N-representability conditions along a potential curve: starting from 6 electrons in 6 orbitals of the molecule COC1=CN1C

We compare three geometries.
A. The molecule C₄H₇NO (SMILES COC1=CN1C, with its heavy atoms numbered from the left). Bond lengths in Å: C3–C4 1.29; C4–N 1.51; C4–H10 1.06.
B. The molecule C₄H₇NO, with its C4–H10 bond stretched from 1.06 to 1.80 Å. Bond lengths in Å: C3–C4 1.29; C4–N 1.51.
C. The molecule C₄H₇NO, with its C4–H10 bond stretched from 1.06 to 2.70 Å. Bond lengths in Å: C3–C4 1.29; C4–N 1.51.

We keep 6 electrons in 6 atom-centred combinations of RHF/6-31G orbitals, and freeze the other 40. They are 1 = sp(C4→N), 2 = sp(N→C4), 3 = sp(C4→H10), 4 = s(H10), 5 = p(C3), 6 = p(C4).

H = Σ h_pq E_pq + ½ Σ (pq|rs)(E_pq E_rs − δ_qr E_ps), where E_pq = a_p†a_q + b_p†b_q, and a and b annihilate up and down electrons. Our bounds are for this finite model, defined by these rounded integrals, with h_pq = h_qp, (pq|rs) = (qp|rs) = (rs|pq) and all others zero. Repulsion integrals under 6 were replaced by their mean field. All energies are in millihartree. H leaves out the nuclear repulsion and the frozen electrons' energy, which change with the geometry, so only the gaps can be compared between geometries. Each integral is given at A/B/C.
h11 = −2754/−2602/−2514, h22 = −2305/−2257/−2243, h33 = −2843/−2591/−2448, h44 = −2043/−1720/−1445, h55 = −1864/−1824/−1818, h66 = −2588/−2436/−2368, h12 = −367/−373/−372, h13 = −98/−112/−145, h14 = 0/9/4, h15 = 2/2/5, h16 = 2/−2/1, h23 = −6/−18/−43, h24 = −38/12/38, h25 = −1/0/5, h34 = −440/−109/−8, h35 = −14/−10/−13, h36 = −1/7/−3, h45 = 12/5/8, h46 = −22/−10/3, h56 = −163/−158/−159
(11|11) = 747/750/739, (11|22) = 457/457/454, (11|33) = 639/579/557, (11|44) = 377/272/208, (11|55) = 338/339/340, (11|66) = 581/585/586, (22|22) = 845/845/847, (22|33) = 330/311/308, (22|44) = 230/191/173, (22|55) = 325/325/324, (22|66) = 345/345/346, (33|33) = 839/715/660, (33|44) = 515/354/246, (33|55) = 302/287/278, (33|66) = 616/566/546, (44|44) = 828/670/565, (44|55) = 212/176/158, (44|66) = 379/274/206, (55|55) = 638/640/641, (55|66) = 335/337/337, (66|66) = 599/604/608
(12|12) = 12/12/12, (13|13) = 67/58/60, (14|14) = 8/0/0, (16|16) = 52/52/50, (34|34) = 13/8/0, (36|36) = 81/73/74, (56|56) = 6/0/0
(11|12) = 10/12/10, (11|13) = 26/35/47, (11|14) = 26/13/10, (11|23) = 0/0/6, (11|24) = 0/−7/−10, (11|34) = −18/−18/−15, (11|36) = 6/0/0, (22|12) = −7/0/0, (22|13) = 20/26/38, (22|14) = 21/14/16, (22|23) = −25/−29/−31, (22|24) = −7/−9/−11, (22|34) = −6/−7/−11, (33|12) = −10/−8/−8, (33|13) = −12/−6/0, (33|23) = 21/20/19, (33|34) = 0/−13/−13, (33|56) = −12/−9/−9, (44|13) = −8/−8/−8, (44|14) = −28/−8/0, (44|23) = 12/8/0, (44|34) = 12/−10/−9, (44|46) = 7/0/0, (55|13) = −18/−12/0, (55|14) = 13/8/9, (55|24) = 0/−7/−9, (55|34) = 0/−6/−7, (55|36) = 6/0/0, (55|56) = −7/−7/−6, (66|13) = 0/0/13, (66|14) = 14/8/6, (66|16) = −6/0/0, (66|23) = 9/9/10, (66|24) = 0/0/−7, (66|34) = −11/−14/−12
(12|13) = 8/8/10, (13|23) = −6/−6/−6, (16|36) = 28/27/27, (35|36) = −8/−7/−7

We want one set of conditions that bounds the energy E of the lowest singlet well at all three geometries. Which are needed where? The variational 2-RDM (two-electron reduced density matrix) lower bound, or bootstrap, is a semidefinite program. Its unknowns are the one- and two-body moments (expectation values), and it minimizes ⟨H⟩ under conditions that the true state meets. The moments that it finds, the minimizer, need not be those of any state. They can be taken real, and averaged over spin rotations. We start with the sum rules ⟨N⟩ = 6, ⟨E_pq N⟩ = 6⟨E_pq⟩ and ⟨S²⟩ = 0, and with ⟨O†O⟩ ≥ 0 for every O that removes two electrons (the P condition), adds two (Q) or moves one (G). At each step we try further conditions, going on to larger ones, up to a limit, if none gains much. We shortlist them by their results, and from that list keep the cheapest that lowers the largest gap at least three quarters as much as the best.

For orbital 1, say, α1 = a1†a1, β1 = b1†b1, α1′ = 1 − α1, n1 = E11, m1 = 2 − n1, q1 = n1 − 1, S1 is its spin, and s1 projects on single occupation. Numbers are computed in floating point unless they are called proved. Proved bounds are rounded outwards. Unproved energies and gains can be off by 1 in their last digit, as we round them so that they add up. Working uses the printed numbers, an expectation value given without working uses the unrounded moments, and a 0 may be a small number rounded.

The upper bounds come from trial states. Their main configurations are given as the number of electrons in each orbital, with their weights rounded down.
At A, the lowest singlet eigenvector is at −10158.171, with 111111 22.4%, 112011 11.8%, 021111 9.9%, 111102 7.1%, 022011 5.9%, 110211 5.2%.
At B, the lowest singlet eigenvector is at −9169.443, with 111111 28.0%, 021111 12.3%, 112011 7.9%, 111102 7.8%, 201111 6.3%, 111120 4.7%.
At C, the lowest singlet eigenvector is at −8767.641, with 111111 33.4%, 021111 15.3%, 111102 8.6%, 201111 7.3%, 111120 5.7%, 021102 5.3%.

Step 1. P, Q and G leave gaps of 5.543, 7.954 and 9.563.

We look at A. We show a few of the moments, rounded, in units of 10⁻⁴. We mostly pick ones that differ a lot from the trial state's, or that a test below depends on.
moment | meaning | trial state | minimizer
S1·S6 | spin correlation of sp(C4→N) and p(C4) | 179 | 253
S2·S5 | spin correlation of sp(N→C4) and p(C3) | 182 | 260
S2·S6 | spin correlation of sp(N→C4) and p(C4) | −196 | −276
S3·S4 | spin correlation of sp(C4→H10) and s(H10) | −4194 | −4267
E31 | an electron from sp(C4→N) to sp(C4→H10) | 324 | 315
E31² | a pair from sp(C4→N) to sp(C4→H10) | −78 | −177
E51E64 | electrons from sp(C4→N) to p(C3) and from s(H10) to p(C4) | 60 | 208
Against the trial state, the minimizer changes the terms of H that move no electrons by −9.41. Among the others, it saves most on moving an electron from sp(C4→N) to sp(C4→H10) (−0.66), then a pair from sp(C4→N) to sp(C4→H10) (−0.66), then two electrons from sp(C4→N) and sp(C4→H10) to p(C4) (−0.43).

To find the numbered tests, we scan thousands of simple inequalities at the minimizer, and pick a few that it breaks, favouring short ones with a large estimated gain.

Erdahl's T1 condition is ⟨O†O + OO†⟩ ≥ 0 for any sum O of products of three annihilators. The three-body terms cancel.
(1) This tests the amplitude for moving two electrons from sp(C4→N) and s(H10) to p(C3) and p(C4) with the T1 operators u = a1a2a3, v = a1a3a4 and w = a3a5a6, writing (u,v) for ⟨u†v + vu†⟩.
(u,u) = ⟨α1α2α3 + α1′α2′α3′⟩ = ⟨1 − α1 − α2 − α3 + α1α2 + α1α3 + α2α3⟩ = 10000 − 4242 − 5750 − 5853 + 5 + 2468 + 3377 = 5
(v,v) = ⟨α1α3α4 + α1′α3′α4′⟩ = ⟨1 − α1 − α3 − α4 + α1α3 + α1α4 + α3α4⟩ = 10000 − 4242 − 5853 − 4158 + 2468 + 1773 + 17 = 5
(w,w) = ⟨α3α5α6 + α3′α5′α6′⟩ = ⟨1 − α3 − α5 − α6 + α3α5 + α3α6 + α5α6⟩ = 10000 − 5853 − 4460 − 5537 + 2547 + 3298 + 10 = 5
(u,v) = ⟨a4†a2 − a4†a2α1 − a4†a2α3⟩ = −194 − (−5) − (−177) = −12
(u,w) = ⟨a5†a6†a2a1⟩ = 2
(v,w) = ⟨−a5†a6†a4a1⟩ = −17
For O = u + v + w, (O,O) = 5 + 5 + 5 + 2(−12) + 2(2) + 2(−17) = −39, which is impossible. The trial state gives 11.9.

We look at B.
moment | meaning | trial state | minimizer
S2·S4 | spin correlation of sp(N→C4) and s(H10) | −12 | 47
S3·S6 | spin correlation of sp(C4→H10) and p(C4) | 467 | 591
S5·S6 | spin correlation of p(C3) and p(C4) | −5018 | −5141
E31² | a pair from sp(C4→N) to sp(C4→H10) | −14 | −172
E61E63 | electrons from sp(C4→N) to p(C4) and from sp(C4→H10) to p(C4) | −43 | −158
Against the trial state, the minimizer changes the terms of H that move no electrons by −13.47. Among the others, it saves most on moving a pair from sp(C4→N) to sp(C4→H10) (−0.92), then two electrons from sp(C4→N) and sp(C4→H10) to p(C4) (−0.62), then an electron from sp(C4→N) to sp(C4→H10) (−0.50).

T2 is like T1, but for products of a creator followed by two annihilators.
(2) This tests the amplitude for moving two electrons from sp(C4→H10) and p(C3) to s(H10) and p(C4) with the T2 operators u = a3†a5a6, v = b3†a5b6 and w = b4†a5b5.
(u,u) = ⟨α3′α5α6 + α3α5′α6′⟩ = ⟨α3 − α3α5 − α3α6 + α5α6⟩ = 5691 − 2475 − 3183 + 13 = 46
(v,v) = ⟨β3′α5β6 + β3α5′β6′⟩ = ⟨β3 − β3α5 − β3β6 + α5β6⟩ = 5691 − 2900 − 3183 + 3440 = 3048
(w,w) = ⟨β4′α5β5 + β4α5′β5′⟩ = ⟨β4 − β4α5 − β4β5 + α5β5⟩ = 4445 − 1825 − 2188 + 1158 = 1590
(u,v) = ⟨a3†b6†b3a6⟩ = −394
(u,w) = ⟨a6†b4†b5a3⟩ = 171
(v,w) = ⟨−b4†b6†b5b3⟩ = −2074
For O = 3u + v + w, (O,O) = 9(46) + 3048 + 1590 + 6(−394) + 6(171) + 2(−2074) = −434, which is impossible. The trial state gives 181. Mixing in 434/615 ≈ 71% of the trial state would repair it, so alone it can close at most that much of the gap.

We look at C.
moment | meaning | trial state | minimizer
q6 | excess electrons in p(C4) | 567 | 405
s5 | p(C3) singly occupied | 6880 | 7037
S3·S6 | spin correlation of sp(C4→H10) and p(C4) | 726 | 894
S5·S6 | spin correlation of p(C3) and p(C4) | −4931 | −5067
E63² | a pair from sp(C4→H10) to p(C4) | −85 | −206
Against the trial state, the minimizer changes the terms of H that move no electrons by −14.77. Among the others, it saves most on moving a pair from sp(C4→H10) to p(C4) (−0.89), then a pair from sp(C4→N) to sp(C4→H10) (−0.86), then two electrons from sp(C4→N) and sp(C4→H10) to p(C4) (−0.84).

(3) This tests the amplitude for moving two electrons from sp(C4→H10) and p(C3) to s(H10) and p(C4) with the T1 operators u = b3a5a6, v = a3b5a6 and w = a4a6b6.
(u,u) = ⟨β3α5α6 + β3′α5′α6′⟩ = ⟨1 − β3 − α5 − α6 + β3α5 + β3α6 + α5α6⟩ = 82
(v,v) = ⟨α3β5α6 + α3′β5′α6′⟩ = ⟨1 − α3 − β5 − α6 + α3β5 + α3α6 + β5α6⟩ = 4056
(w,w) = ⟨α4α6β6 + α4′α6′β6′⟩ = ⟨1 − α4 − α6 − β6 + α4α6 + α4β6 + α6β6⟩ = 1586
(u,v) = ⟨−a3†b5†b3a5⟩ = −680
(u,w) = ⟨a4†b6†b3a5⟩ = 161
(v,w) = ⟨−a4†b6†b5a3⟩ = −1664
For O = 9u + 2v + w, (O,O) = 81(82) + 4(4056) + 1586 + 36(−680) + 18(161) + 4(−1664) = −3786, which is impossible. The trial state gives 1428.

(4) X = −q5 − q6, or 2 less the electrons in p(C3) and p(C4), takes integer values, so X² ≥ X.
⟨X⟩ = ⟨−q5 − q6⟩ = −(−635) − 405 = 230
⟨X²⟩ = ⟨2 − s5 − s6 + 2 q5q6⟩ = 20000 − 7037 − 6976 + 2(−2914) = 159
⟨½X(X − 1)⟩ = ½(159) − ½(230) = −35.5, which is impossible. The trial state gives 16.3. So alone it can close at most 35.5/51.8 ≈ 69% of the gap.

T2′ extends T2 by letting each of its two squares add its own single annihilators, on any of the same orbitals, to O. Braces limit O to some orbitals. Three sets in braces give the orbitals for each of O's three factors. Doublet or quartet limits O to that spin. We can ask that a few orbitals have a positive reduced density matrix, with only the electron numbers and spins that the other orbitals can complete. Its higher moments are new unknowns, shared with any other condition on those orbitals.
A condition's cost is its number of Lagrange multipliers: one for an equation or inequality, and r(r + 1)/2 for each spin block with r rows, which makes 2034 for P, Q and G. Its gain is the rise in the bound when we add it and solve again.
To search for good orbitals for a type of condition, we estimate the gains of many choices at one geometry, solve with up to three of the most promising, and list the best at that geometry. Other candidates may just take the orbitals of a numbered test. In all we solve with 22 conditions, and list 12.
condition | cost | gain at A | gain at B | gain at C | largest gap
(2) alone | 1 | 0.012 | 0.407 | 0.000 | 9.563
(4) alone | 1 | 0.000 | 0.025 | 0.119 | 9.444
(2) with any coefficients | 6 | 0.192 | 0.448 | 0.000 | 9.563
(3) with any coefficients | 6 | 0.115 | 0.683 | 0.532 | 9.031
density matrix of {5,6} | 15 | 0.003 | 0.062 | 0.170 | 9.393
T1 on {3,5,6} | 37 | 0.064 | 0.338 | 0.860 | 8.703
T1 on {3}{1,5}{2,4,6} | 99 | 0.430 | 0.480 | 0.448 | 9.115
density matrix of {3,5,6} | 105 | 0.256 | 1.456 | 2.588 | 6.975
T2′ on {3,4}†{5}{5,6} | 108 | 0.269 | 0.621 | 0.295 | 9.268
T1 on {3,4,5,6} | 220 | 0.924 | 2.109 | 2.155 | 7.408
quartet T2 on {3,4,5,6} | 300 | 1.083 | 2.229 | 2.357 | 7.206
doublet T1 on {5,6}{3,4,6}{2,4,5,6} | 378 | 1.492 | 2.101 | 2.323 | 7.240
We keep the density matrix of {3,5,6}, and the gaps become 5.287, 6.498 and 6.975.

Step 2. The largest gap is at C.
moment | meaning | trial state | minimizer
S1·S2 | spin correlation of sp(C4→N) and sp(N→C4) | −4126 | −4200
S2·S5 | spin correlation of sp(N→C4) and p(C3) | 189 | 310
S2·S6 | spin correlation of sp(N→C4) and p(C4) | −214 | −359
E31 | an electron from sp(C4→N) to sp(C4→H10) | 1298 | 1297
E43m3 | an electron from sp(C4→H10) to s(H10), times holes in sp(C4→H10) | 2162 | 2122

(5) This tests the amplitude for moving an electron from sp(C4→H10) to s(H10) with the T1 operators u = a3a4b4, v = a3b3a4 and w = a2b2a4.
(u,u) = ⟨α3α4β4 + α3′α4′β4′⟩ = ⟨1 − α3 − α4 − β4 + α3α4 + α3β4 + α4β4⟩ = 51
(v,v) = ⟨α3β3α4 + α3′β3′α4′⟩ = ⟨1 − α3 − β3 − α4 + α3β3 + α3α4 + β3α4⟩ = 313
(w,w) = ⟨α2β2α4 + α2′β2′α4′⟩ = ⟨1 − α2 − β2 − α4 + α2β2 + α2α4 + β2α4⟩ = 1838
(u,v) = ⟨b4†b3 − b4†b3α3 − b4†b3α4⟩ = −138
(u,w) = ⟨−a3†b4†b2a2⟩ = 119
(v,w) = ⟨a3†b3†b2a2⟩ = −9
For O = 15u + 6v − w, (O,O) = 225(51) + 36(313) + 1838 + 180(−138) − 30(119) − 12(−9) = −3721, which is impossible. The trial state gives 2897. So alone it can close at most 3721/6618 ≈ 56% of the gap.

(6) This tests the amplitude for moving an electron from sp(C4→N) to sp(N→C4) with the T2 operators u = b1†a1a2, v = b2†a1a2 and w = b6†a2a6.
(u,u) = ⟨α1β1′α2 + α1′β1α2′⟩ = ⟨β1 − α1β1 + α1α2 − β1α2⟩ = 67
(v,v) = ⟨α1α2β2′ + α1′α2′β2⟩ = ⟨β2 + α1α2 − α1β2 − α2β2⟩ = 236
(w,w) = ⟨α2α6β6′ + α2′α6′β6⟩ = ⟨β6 + α2α6 − α2β6 − α6β6⟩ = 3216
(u,v) = ⟨b2†b1 − b2†b1α1 − b2†b1α2⟩ = 127
(u,w) = ⟨a1†b6†b1a6⟩ = −192
(v,w) = ⟨a6†b2†b6a1⟩ = −26
For O = 17u − 9v + w, (O,O) = 289(67) + 81(236) + 3216 − 306(127) + 34(−192) − 18(−26) = −3227, which is impossible. The trial state gives 6143. So alone it can close at most 3227/9370 ≈ 34% of the gap.

We solve with 29 conditions, and list 12.
condition | cost | gain at A | gain at B | gain at C | largest gap
(6) alone | 1 | 0.074 | 0.092 | 0.044 | 6.931
(5) alone | 1 | 0.002 | 0.009 | 0.037 | 6.938
(6) with any coefficients | 6 | 0.100 | 0.097 | 0.045 | 6.930
density matrix of {1,2,3} | 105 | 0.683 | 0.851 | 0.471 | 6.504
T1 on {1,2,3,4} | 220 | 1.535 | 1.960 | 1.442 | 5.533
quartet T2 on {1,2,3,4} | 300 | 1.010 | 1.212 | 0.706 | 6.269
doublet T1 on {2,4}{2,3,4}{1,3,4,6} | 300 | 1.395 | 1.608 | 1.339 | 5.636
T1 on {2,4}{2,3,4}{1,2,3,6} | 328 | 1.486 | 1.680 | 1.360 | 5.615
T2′ on {1,2,3}†{5}{3,5,6} | 346 | 0.319 | 0.234 | 0.203 | 6.772
T2′ on {1,2,3,4}†{1,2}{2,4} | 744 | 1.038 | 1.052 | 0.776 | 6.199
density matrix of {1,2,3,6} | 860 | 2.866 | 3.789 | 3.916 | 3.059
T1 on {1,2,3,4,6} | 875 | 2.646 | 2.742 | 2.544 | 4.431
We keep the density matrix of {1,2,3,6}, and the gaps become 2.421, 2.709 and 3.059.

Step 3. The largest gap is at C.
moment | meaning | trial state | minimizer
S1·S6 | spin correlation of sp(C4→N) and p(C4) | 191 | 256
S2·S6 | spin correlation of sp(N→C4) and p(C4) | −214 | −283
E41 | an electron from sp(C4→N) to s(H10) | −1395 | −1478
E12E41 | electrons from sp(N→C4) to sp(C4→N) and from sp(C4→N) to s(H10) | −807 | −942
E41E34 | electrons from sp(C4→N) to s(H10) and from s(H10) to sp(C4→H10) | −2830 | −2946

(7) This tests the amplitude for moving two electrons from sp(N→C4) and sp(C4→H10) to sp(C4→N) and s(H10) with the T2 operators u = b4†a1a2, v = b4†a2a3 and w = b4†a1a4.
(u,u) = ⟨α1α2β4′ + α1′α2′β4⟩ = ⟨β4 + α1α2 − α1β4 − α2β4⟩ = 56
(v,v) = ⟨α2α3β4′ + α2′α3′β4⟩ = ⟨β4 + α2α3 − α2β4 − α3β4⟩ = 798
(w,w) = ⟨α1α4β4′ + α1′α4′β4⟩ = ⟨β4 + α1α4 − α1β4 − α4β4⟩ = 4180
(u,v) = ⟨−a3†a1α2 + a3†a1β4⟩ = 97
(u,w) = ⟨a4†a2α1 − a4†a2β4⟩ = 453
(v,w) = ⟨a1†a4†a3a2⟩ = 1595
For O = 9u + 3v − 2w, (O,O) = 81(56) + 9(798) + 4(4180) + 54(97) − 36(453) − 12(1595) = −1772, which is impossible. The trial state gives 1626.

(8) This tests the amplitude for moving an electron from sp(C4→N) to sp(C4→H10) with the T1 operators u = a1a2a4 and v = a2a3a4.
(u,u) = ⟨α1α2α4 + α1′α2′α4′⟩ = ⟨1 − α1 − α2 − α4 + α1α2 + α1α4 + α2α4⟩ = 0
(v,v) = ⟨α2α3α4 + α2′α3′α4′⟩ = ⟨1 − α2 − α3 − α4 + α2α3 + α2α4 + α3α4⟩ = 103
(u,v) = ⟨a3†a1 − a3†a1α2 − a3†a1α4⟩ = −31
For O = 5u + v, (O,O) = 25(0) + 103 + 10(−31) = −207, which is impossible. The trial state gives 170.

We solve with 17 conditions, and list 8.
condition | cost | gain at A | gain at B | gain at C | largest gap
T1 on {2}{4}{1,3} | 13 | 0.000 | 0.155 | 0.062 | 2.997
T2′ on {1,3,4}†{5,6}{5,6} | 259 | 0.166 | 0.282 | 0.179 | 2.880
doublet T1 on {3,4}{2,4,6}{1,3,4,5,6} | 741 | 1.080 | 0.873 | 0.839 | 2.220
doublet T1 on {1,3,4,5,6} | 820 | 0.976 | 0.837 | 0.583 | 2.476
density matrix of {1,3,4,6} | 860 | 1.504 | 1.478 | 1.382 | 1.677
density matrix of {1,2,3,4} | 860 | 0.792 | 1.108 | 1.095 | 1.964
T1 on {1,3,4,5,6} | 875 | 1.017 | 0.864 | 0.628 | 2.431
T1 on {1,3,6}{1,4,6}{2,4,5} | 900 | 0.726 | 0.753 | 0.935 | 2.124
We keep the density matrix of {1,3,4,6}, and the gaps become 0.917, 1.231 and 1.677.

Step 4. The largest gap is at C.
moment | meaning | trial state | minimizer
S1·S5 | spin correlation of sp(C4→N) and p(C3) | −198 | −260
S2·S5 | spin correlation of sp(N→C4) and p(C3) | 189 | 262
E41 | an electron from sp(C4→N) to s(H10) | −1395 | −1437
E43q5 | an electron from sp(C4→H10) to s(H10), times excess electrons in p(C3) | −388 | −490
E41E34 | electrons from sp(C4→N) to s(H10) and from s(H10) to sp(C4→H10) | −2830 | −2876

(9) This tests the amplitude for moving an electron from sp(C4→N) to sp(C4→H10) with the T1 operators u = a1a2a4, v = a2a3a4 and w = a2a4a6.
(u,u) = ⟨α1α2α4 + α1′α2′α4′⟩ = ⟨1 − α1 − α2 − α4 + α1α2 + α1α4 + α2α4⟩ = 0
(v,v) = ⟨α2α3α4 + α2′α3′α4′⟩ = ⟨1 − α2 − α3 − α4 + α2α3 + α2α4 + α3α4⟩ = 97
(w,w) = ⟨α2α4α6 + α2′α4′α6′⟩ = ⟨1 − α2 − α4 − α6 + α2α4 + α2α6 + α4α6⟩ = 2126
(u,v) = ⟨a3†a1 − a3†a1α2 − a3†a1α4⟩ = −20
(u,w) = ⟨−a6†a1 + a6†a1α2 + a6†a1α4⟩ = −27
(v,w) = ⟨a6†a3 − a6†a3α2 − a6†a3α4⟩ = −273
For O = 19u + 6v + w, (O,O) = 361(0) + 36(97) + 2126 + 228(−20) + 38(−27) + 12(−273) = −3244, which is impossible. The trial state gives 2529.

(10) This tests the amplitude for moving an electron from sp(C4→H10) to s(H10) with the T2 operators u = b4†a5a6, v = b3†a5a6 and w = b3†a3a5.
(u,u) = ⟨β4′α5α6 + β4α5′α6′⟩ = ⟨β4 − β4α5 − β4α6 + α5α6⟩ = 18
(v,v) = ⟨β3′α5α6 + β3α5′α6′⟩ = ⟨β3 − β3α5 − β3α6 + α5α6⟩ = 72
(w,w) = ⟨α3β3′α5 + α3′β3α5′⟩ = ⟨β3 − α3β3 + α3α5 − β3α5⟩ = 3480
(u,v) = ⟨b4†b3 − b4†b3α5 − b4†b3α6⟩ = 54
(u,w) = ⟨a6†b3†b4a3⟩ = 91
(v,w) = ⟨a6†a3β3 − a6†a3α5⟩ = 399
For O = 12u − 11v + w, (O,O) = 144(18) + 121(72) + 3480 − 264(54) + 24(91) − 22(399) = −6066, which is impossible. The trial state gives 2841. So alone it can close at most 6066/8907 ≈ 68% of the gap.

We solve with 20 conditions, and list 9.
condition | cost | gain at A | gain at B | gain at C | largest gap
(10) alone | 1 | 0.000 | 0.000 | 0.023 | 1.654
(9) with any coefficients | 6 | 0.000 | 0.199 | 0.164 | 1.513
T1 on {2}{4}{1,3,6} | 27 | 0.000 | 0.199 | 0.164 | 1.513
quartet T2 on {1,2,4} | 45 | 0.000 | 0.002 | 0.041 | 1.636
doublet T1 on {1,2,4}{1,3,4}{1,3,4} | 153 | 0.120 | 0.130 | 0.179 | 1.498
T2′ on {1,2,3,4,5}†{5}{2,5,6} | 758 | 0.043 | 0.123 | 0.071 | 1.606
density matrix of {2,3,5,6} | 860 | 0.479 | 0.728 | 0.863 | 0.814
T1 on {1,2,3,4,6} | 875 | 0.222 | 0.334 | 0.629 | 1.048
T2′ on {1,2,3,4}†{1,4}{1,2,4} | 898 | 0.062 | 0.056 | 0.185 | 1.492
We keep the density matrix of {2,3,5,6}, and the gaps become 0.438, 0.503 and 0.814.

The non-parallelity error, the largest gap less the smallest, has gone from 4.020 to 0.376. For comparison, P, Q and G would leave 0.766, 1.489 and 2.200 with all of T1 at a cost of 2695, or 0.091, 0.236 and 0.321 with all of T2′ at a cost of 30201.

For the conditions that we kept, the Lagrange multipliers write H as a constant plus terms with nonnegative expectation values (a sum-of-squares certificate, too long to print). Rounding them and the trial states, checking in exact arithmetic and rounding the result outwards proves −10158.610 ≤ E(A) ≤ −10158.171, −9169.947 ≤ E(B) ≤ −9169.442 and −8768.456 ≤ E(C) ≤ −8767.640.
Evaluating the certificate in the trial state shows where the remaining gap at C is, rounded so as to add up: 0.099 in P, 0.055 in Q, 0.505 in G, 0.045 in the density matrix of {1,2,3,6}, 0.043 in the density matrix of {1,3,4,6} and 0.067 in the density matrix of {2,3,5,6}. The other condition has under 0.001.